Cutting a 12-site piece of the triangular lattice into fragments: lower bounds in the attractive Hubbard model

The sites, with one orbital each, lie on a triangular grid:

   1       2
 3   4   5   6   7
       8       9  10
        11  12

The 17 nearest-neighbour bonds are 3–4–5–6–7, 9–10, 11–12, 1–3, 1–4, 2–5, 2–6, 4–8, 5–8, 6–9, 7–9, 7–10, 8–11 and 9–12. The Hamiltonian is H = −t Σ hᵢⱼ + U Σ nᵢ↑nᵢ↓, where hᵢⱼ = Σσ (c†ᵢσ cⱼσ + h.c.) hops along a bond. Here t = 1 and U = −4, so energies are in units of t.

We bound E₀, the lowest energy of this finite lattice model with 11 electrons, using interacting pieces of at most five sites.

Bounds are rounded outwards (lower ones down, upper ones up). Gaps and percentages come from the printed numbers.

From above, the best determinant found gives −28.444 and a Lanczos vector of spin 1/2 over 731,808 determinants gives E₀ ≤ −30.178, with a hopping energy of −14.9. For a lower bound, put xᵢ = nᵢ − 1 and qᵢ = xᵢ²/2. Since Σxᵢ = −1, the on-site terms equal −4Σqᵢ + 2, and any multiple μ(Σxᵢ + 1) can be subtracted. If H is cut into pieces, E₀ is at least the sum of their lowest eigenvalues, each taken over all electron numbers N and spins S (Anderson's bound).

Start with the bonds. Each term is shared equally among those of the 17 pieces that contain it. Here μ = −1.2, which leaves a constant of 3.2. Like pieces share a row.

piece | how many | N, S | energy ≥
−h₁₃ − 2(q₁ + q₃) + 0.6(x₁ + x₃) | 2 | 2, 0 | −3.237
−h₁₄ − 2q₁ − q₄ + 0.6x₁ + 0.3x₄ | 6 | 2, 0 | −2.929
−h₄₅ − (q₄ + q₅) + 0.3(x₄ + x₅) | 3 | 2, 0 | −2.562
−h₄₈ − q₄ − (4/3)q₈ + 0.3x₄ + 0.4x₈ | 4 | 2, 0 | −2.671
−h₇,₁₀ − (4/3)q₇ − 2q₁₀ + 0.4x₇ + 0.6x₁₀ | 2 | 2, 0 | −3.021

So E₀ ≥ 3.2 − 2×3.237 − 6×2.929 − 3×2.562 − 4×2.671 − 2×3.021 = −45.260. The pieces' ground states disagree: ⟨q₄⟩ is 0.311 in {4, 5} but 0.346 in {3, 4} (the symmetry-averaged trial state has 0.331). Moving a little of a term to the piece where it contributes the higher energy raises the sum.

The next table tunes the shares, then adds a free-electron piece that spans the whole graph (its minimum is −Σ|one-electron levels|), and then lets overlapping pieces trade terms Sᵢ·Sⱼ, xᵢxⱼ and longer hops that cancel in the sum. Each entry has its own tuned μ. A piece that lies inside a larger one is dropped.

pieces | how many | sites in each | equal | tuned | free piece | trades | gap/hopping energy | seconds
bonds | 17 | 2 | −45.24 | −44.58 | −36.85 | −36.85 | 45% | 1.9
stars (a site and its neighbours) | 7 | 3–5 | −33.93 | −32.08 | −32.08 | −31.96 | 12% | 4.1
connected triples | 26 | 3 | −38.02 | −34.99 | −34.21 | −34.01 | 26% | 5.2
connected sets of four | 41 | 4 | −37.16 | −32.81 | −32.80 | −32.50 | 16% | 29

For the stars, the three steps remove 49%, 0% and 3% of the equal shares' gap.

Here is a whole certificate on the stars, with the shares from the column “tuned” rounded. Here μ = 0.1, which leaves a constant of 1.9. A piece's slack is its mean in the trial state less its bound.

piece | copies | N, S | energy ≥ | slack
−(h₁₃ + h₁₄ + h₃₄) − 0.45(h₄₅ + h₄₈) + 0.05h₅₈ − 4(q₁ + q₃) − 4.05q₄ − 0.1(x₁ + x₃) − 0.05x₄ + 0.05(x₅ + x₈) | 1 | tie, 4 to 6 electrons | −8.205 | 0.270
−0.75h₂₅ − 0.15h₂₆ − 0.5h₄₅ − 0.05h₄₈ − 0.45h₅₆ − 0.55h₅₈ − 1.75q₂ + 0.05q₄ − 3.75q₅ − 0.25q₆ − 0.5q₈ − 0.05(x₂ + x₅ + x₆ + x₈) | 1 | 4, 0 | −4.498 | 0.342
−0.25h₂₅ − 0.85h₂₆ − 0.55h₅₆ − 0.4(h₆₇ + h₆₉) + 0.05h₇₉ − 2.25q₂ − 0.25q₅ − 3.95q₆ − 0.05(x₂ + x₅ + x₆) + 0.05(x₇ + x₉) | 1 | tie, 2 to 4 electrons | −4.640 | 0.301
−0.05h₄₅ − 0.5(h₄₈ + h₅₈) − 0.65h₈,₁₁ − 3.65q₈ − 0.7q₁₁ − 0.05(x₄ + x₅) − 0.15x₈ + 0.05x₁₁ | 1 | tie, 4 to 6 electrons | −3.316 | 0.281
−0.6(h₆₇ + h₆₉) − 1.05h₇₉ − (h₇,₁₀ + h₉,₁₀) − 0.65h₉,₁₂ + 0.2q₆ − 4(q₇ + q₁₀) − 4.15q₉ − 0.1q₁₂ − 0.15x₇ − 0.2x₉ − 0.1x₁₀ + 0.1x₁₂ | 1 | 4, 0 | −8.685 | 0.262
−0.35h₈,₁₁ − 0.5h₁₁,₁₂ + 0.15q₈ − 2.7q₁₁ − 0.85q₁₂ + 0.05x₈ − 0.05(x₁₁ + x₁₂) | 1 | 2, 0 | −2.344 | 0.315
−0.35h₉,₁₂ − 0.5h₁₁,₁₂ + 0.15q₉ − 0.6q₁₁ − 3.05q₁₂ + 0.05x₉ − 0.1x₁₁ − 0.15x₁₂ | 1 | 3, 1/2 | −2.394 | 0.232

So E₀ ≥ 1.9 − 8.205 − 4.498 − 4.640 − 3.316 − 8.685 − 2.344 − 2.394 = −32.182. The slacks add up to 2.003, which is this certificate's gap up to rounding, and 17% of that lies in the piece on {2, 4, 5, 6, 8}. The best entry in the table of all the cuts gives −31.96 ≤ E₀ ≤ −30.178.